Bounds on the magnetization curve of the spin-1/2 Heisenberg antiferromagnet on the rhombus-decorated Union Jack lattice, J = (1, 1, 1)

Spins 1/2 sit on the infinite Union Jack lattice with every bond replaced by two paths of two bonds. Its 2D cell has 14 sites (A, B, C1 to C4, D1 to D8), and C1(−1,0) is C1 shifted by (−1,0) cells. Each cell's 24 bonds form three symmetry classes:
class 1, J₁ = 1: A–C1, A–C1(−1,0), A–C2, A–C2(0,1), A–C3, A–C3(0,−1), A–C4, A–C4(1,0) (making a connected net)
class 2, J₂ = 1: A–D1, A–D2(−1,0), A–D3(−1,0), A–D4(−1,−1), A–D5(0,−1), A–D6(0,−1), A–D7, A–D8 (making eight-arm stars)
class 3, J₃ = 1: B–D1, B–D2, B–D3, B–D4, B–D5, B–D6, B–D7, B–D8(1,1) (making eight-arm stars)
H = Σ J Sᵢ·Sⱼ − h Σ Sᶻᵢ counts each bond once, with ħ = 1. Bound the ground-state energy per site e at every h ≥ 0, and the field h* at which all spins become polarized.

Decimal bounds and ranges are rounded outwards (lower ends down, upper ends up). Gaps and the trial energy's size come from the rounded bounds.

Let c₁, c₂, c₃ be the mean of ⟨S·S⟩ over each class, and m that of ⟨Sᶻ⟩, which by site letter is m = (1/14)m(A) + (1/14)m(B) + (2/7)m(C) + (4/7)m(D). Then e = (4/7)c₁ + (4/7)c₂ + (4/7)c₃ − hm. A piece with total spin T has Tᶻ ≤ T, so any rising line under its levels, plotted against T, is an operator inequality in Tᶻ. Averaged over the piece's symmetry copies, it holds for these means in any state. S₁, S₂, … are a piece's spins as listed, and a sum of spins shares its letter with its quantum number.

The bond A–C1 has levels −3/4, 1/4 at T = 0, 1, so c₁ ≥ max[−3/4, m(A) + m(C) − 3/4].
The bond A–D1 likewise gives c₂ ≥ max[−3/4, m(A) + m(D) − 3/4].
The bond B–D1 likewise gives c₃ ≥ max[−3/4, m(B) + m(D) − 3/4].
(a) On the eight-arm star {A, C1, C2, C3, C4, C1(−1,0), C2(0,1), C3(0,−1), C4(1,0)}, K = S₂+…+S₉ and T = S₁+K give S₁·K = (1/2)T(T+1) − (1/2)K(K+1) − 3/8. Its lowest level for each T is −1, −3/2, −2, −5/2, 2 at T = 1/2, 3/2, 5/2, 7/2, 9/2, and Tᶻ averages to m(A) + 8m(C). So
  8c₁ ≥ max[−5/2, (9/2)m(A) + 36m(C) − 73/4].
(b) The eight-arm star {A, D1, D7, D8, D2(−1,0), D3(−1,0), D5(0,−1), D6(0,−1), D4(−1,−1)} has the levels of (a), and Tᶻ averages to m(A) + 8m(D). So
  8c₂ ≥ max[−5/2, (9/2)m(A) + 36m(D) − 73/4].
(c) The eight-arm star {B, D1, D2, D3, D4, D5, D6, D7, D8(1,1)} has the levels of (a), and Tᶻ averages to m(B) + 8m(D). So
  8c₃ ≥ max[−5/2, (9/2)m(B) + 36m(D) − 73/4].

Minimizing e under these, with c₁ ≤ 1/4, c₂ ≤ 1/4, c₃ ≤ 1/4, |m(A)| ≤ 1/2, |m(B)| ≤ 1/2, |m(C)| ≤ 1/2 and |m(D)| ≤ 1/2, gives a broken line:
h | optimal c₁, c₂, c₃ | optimal m(A), m(B), m(C), m(D) | e ≥
0 to 6 | −5/16, −5/16, −5/16 | 0, 0, 7/16, 7/16 | −15/28 − (3/8)h
6 to 9 | −5/16, −5/16, 1/4 | −1/2, 1/2, 1/2, 1/2 | −3/14 − (3/7)h
above 9 | 1/4, 1/4, 1/4 | 1/2, 1/2, 1/2, 1/2 | 3/7 − (1/2)h
As e is concave in h, and its slope is at least −1/2, only the corners need proof, each by a positive combination of the inequalities:
  h = 0: e = (4/7)c₁ + (4/7)c₂ + (4/7)c₃ ≥ −5/28 − 5/28 − 5/28 = −15/28
  h = 6: e = (12/49)(c₃ − m(B) − m(D)) + (4/21)c₁ + (1/42)(16c₁ − 9m(A) − 72m(C)) + (4/21)c₂ + (1/42)(16c₂ − 9m(A) − 72m(D)) + (1/49)(16c₃ − 9m(B) − 72m(D)) ≥ −9/49 − 5/84 − 73/84 − 5/84 − 73/84 − 73/98 = −39/14
  h = 9: e = (1/14)(−m(B)) + 2(−m(D)) + (4/7)(c₃ − m(B) − m(D)) + (1/28)(16c₁ − 9m(A) − 72m(C)) + (1/28)(16c₂ − 9m(A) − 72m(D)) ≥ −1/28 − 1 − 3/7 − 73/56 − 73/56 = −57/14

Trial states give upper bounds. In the cone state the spins have azimuth 0° at A, 0° at B, 180° at C1, 180° at C2, 180° at C3, 180° at C4, 180° at D1, 180° at D2, 180° at D3, 180° at D4, 180° at D5, 180° at D6, 180° at D7, 180° at D8 in every cell, and one polar angle θ. So e ≤ −(3/7) sin²θ + (3/7) cos²θ − (1/2)h cos θ, which is least at cos θ = (7/24)h, up to 1.
State 1 has A and B down and the rest up: c₁ = −1/4, c₂ = −1/4, c₃ = −1/4 and m = 5/14, so e ≤ −3/7 − (5/14)h.
State 2 has A down and the rest up: c₁ = −1/4, c₂ = −1/4, c₃ = 1/4 and m = 3/7, so e ≤ −1/7 − (3/7)h.
State 3 has all spins up: c₁ = 1/4, c₂ = 1/4, c₃ = 1/4 and m = 1/2, so e ≤ 3/7 − (1/2)h.

The pieces are added one at a time below. Gaps are relative to 0.428, the size of the trial energy at h = 0. The last column is what the inequalities allow once e is at most the trial energy, before that is rounded.
h | e ≥ from bonds | with (a) | with (b) | with (c) | e ≤ | gap | m over its saturated value
0 | −1.286 | −1.036 | −0.786 | −0.536 | −0.428 (state 1) | 25% | ≤ 0.79
2 | −2.000 | −1.750 | −1.500 | −1.286 | −1.142 (state 1) | 34% | 0.60 to 0.83
4 | −2.715 | −2.465 | −2.215 | −2.036 | −1.857 (state 2) | 42% | 0.66 to 0.89
6 | −3.429 | −3.179 | −2.929 | −2.786 | −2.714 (state 2) | 17% | 0.72 to 0.91
8 | −4.143 | −3.893 | −3.643 | −3.643 | −3.571 (state 3) | 17% | 0.78 to 1.00

Above h = 9 the lower bound equals the polarized state's energy, so h* ≤ 9. The cone is lower than that state up to h = 24/7. Small tilts εu, with u = 9, 1, −1, −1, −1, −1, −1, −1, −1, −1, −1, −1, −1, −1 on A, B, C1, C2, C3, C4, D1, D2, D3, D4, D5, D6, D7, D8, do better. As Σ(uᵢ − uⱼ)² is 800, 800 and 32 by class, they change a cell's energy by ε²/2 times hΣSᵢuᵢ² − ΣJSᵢSⱼ(uᵢ − uⱼ)² = 47h − 408, which is negative for h < 408/47. So 8.680 ≤ h* ≤ 9.000.